How much frustration a ferromagnet on a six-coordinated trigonal net survives, J = (J₁, −1, −1)

Spins 1/2 sit on an infinite six-coordinated trigonal net. Its 3D cell has three sites (A1 to A3), and A1(1,0,−1) is A1 shifted by (1,0,−1) cells. Each cell's nine bonds form three symmetry classes:
class 1, J₁ > 0: A1–A1(1,0,−1), A2–A2(0,1,−1), A3–A3(1,−1,0) (making chains)
class 2, J₂ = −1: A1–A2, A1–A3(−1,−1,−1), A2–A3 (making chains)
class 3, J₃ = −1: A1–A1(1,0,0), A2–A2(0,0,1), A3–A3(0,1,0) (making chains)
H = Σ J Sᵢ·Sⱼ counts each bond once, with ħ = 1. Bound J₁*, the largest J₁ at which the fully polarized state is a ground state.

Bounds are rounded outwards (lower ones down, upper ones up), and a tiny safety margin can shift even round values. Gaps and percentages come from the printed bounds.

Let p₁, p₂, p₃ average the singlet projector Π = 1/4 − S·S by class. A cell's energy exceeds the polarized state's by −3J₁p₁ + 3p₂ + 3p₃. Three spins obey aΠ₁₂ + bΠ₂₃ ≥ Π₁₃/(1/a + 1/b) for a, b > 0, like conductances in series. The path A1–A2–A2(0,0,−1)–A1(0,0,−1)–A1(1,0,−1) spans a class-1 bond. Sharing each ferromagnetic coupling among that path's symmetry copies gives 1/2 to each of its two class-2 bonds and 1/2 to each of its two class-3 bonds. So J₁* ≥ 1/(2 × 2 + 2 × 2) = 1/8.

To test magnons of long wavelength, tilt the spins by small angles proportional to u = 0, 0, 0 on A1, A2, A3, growing by 1, −1 and 0 per cell along the axes. A bond's Π is then proportional to (Δu)², and by class Σ(Δu)² is 2 × 1² + 2² = 6, 0 and 2 × 1² = 2. So J₁* ≤ 2/6 = 1/3 < 0.334.

Each of these optimized states lies below the polarized one for J₁ over its entry, by interval arithmetic.
state | J₁* ≤
24 unentangled spins, repeated by (2,0,0) (1,0,−2) (0,2,0), with p₁ = 0.44 | 0.363
one 16-site and one 8-site cluster, repeated by (2,0,0) (1,0,−2) (0,2,0), with p₁ = 0.48 | 0.348
one 16-site and one 8-site cluster joined by six 4-site gates, repeated by (2,0,0) (1,0,−2) (0,2,0), with p₁ = 0.50 | 0.340
A search for compact bound states of two, three or four magnons found none that beats one magnon.

Spread the coefficients of −3J₁p₁ + 3p₂ + 3p₃ over a cluster to make an operator W, perhaps with added terms whose weights cancel over equivalent places. If W ≥ 0, then summing its symmetry copies shows that no state lies below the polarized one, so J₁* ≥ J₁. Here are six of 50 clusters tried with tuned weights, each the best trade-off of bound and simplicity in its size range, except V, picked as a weaker contrast:
I, a pentagon with one of its 19 neighbours: A1, A2, A2(0,0,−1), A1(0,0,−1), A1(−1,0,0), A2(−1,0,0)
II, a pentagon with three of its 19 neighbours: A1, A2, A2(0,0,−1), A1(0,0,−1), A1(−1,0,0), A1(1,0,−1), A2(−1,0,0), A3(0,0,−1)
III, a class-2 bond with seven of its ten neighbours and one further site: A1, A2, A2(0,0,−1), A1(1,0,0), A3(−1,−1,−1), A2(0,0,1), A1(−1,0,1), A1(0,0,1), A3, A1(−1,0,0)
IV, A1 with its six neighbours and six further sites: A1, A2, A3(−1,−1,−1), A1(−1,0,0), A1(1,0,0), A1(−1,0,1), A1(1,0,−1), A1(0,0,−1), A2(0,0,−1), A1(0,0,1), A2(−1,0,0), A2(−1,0,1), A2(0,0,1)
V, a square with nine of its 16 neighbours: A1, A1(1,0,0), A1(0,0,1), A1(−1,0,1), A2, A2(0,0,1), A1(−1,0,0), A1(−2,0,1), A3(−1,−1,0), A1(1,0,1), A1(2,0,0), A3(0,−1,−1), A3(−1,−1,−1)
VI, A1 with its six neighbours and seven further sites: A1, A2, A3(−1,−1,−1), A1(−1,0,0), A1(1,0,0), A1(−1,0,1), A1(1,0,−1), A1(0,0,−1), A2(0,0,−1), A1(0,0,1), A2(−1,0,0), A2(−1,0,1), A2(0,0,1), A1(−2,0,1)
The table has the best J₁ at which a search by Newton's method certified each, to 0.001, with the number of free weights in brackets.
cluster | sites | equal weights | tuned weights | added pair terms | added four-site terms | gap relative to 0.334 | seconds
I | 6 | 0.099 | 0.124 (3) | none free | none free | 63% | 0.2
II | 8 | 0.079 | 0.124 (6) | 0.156 (9) | none free | 53% | 0.8
III | 10 | 0.064 | 0.124 (8) | 0.171 (19) | 0.173 (37) | 48% | 6
IV | 13 | 0.093 | 0.154 (14) | 0.189 (41) | not run | 43% | 41
V | 13 | 0.044 | 0.124 (13) | 0.192 (39) | not run | 43% | 48
VI | 14 | 0.104 | 0.154 (16) | 0.189 (48) | not run | 43% | 47

At J₁ = 0.12, number the sites of I from 1 to 6 and share out these weights evenly:
Π, class 1, total −0.36: −0.36 over 4–5
Π, class 2, total 3: 1.5 over 1–2; 1.47 over 3–4; 0.03 over 5–6
Π, class 3, total 3: 1.5 over 1–5; 1.5 over 2–3
Interval Cholesky factorization proves W ≥ 0.0068 outside the polarized multiplet, where it vanishes, so J₁* ≥ 0.12. The table's 0.124 comes from a separate certificate at that J₁, with the weights tuned to seven decimals.

The best lower bound is the table's entry for V with added pair terms, whose certificate isn't printed. So 0.192 ≤ J₁* ≤ 0.334. Cluster V closes 32% of the distance from 0.125 to 0.334. No state tried beats the single magnon's 0.334, but the bounds leave room for one.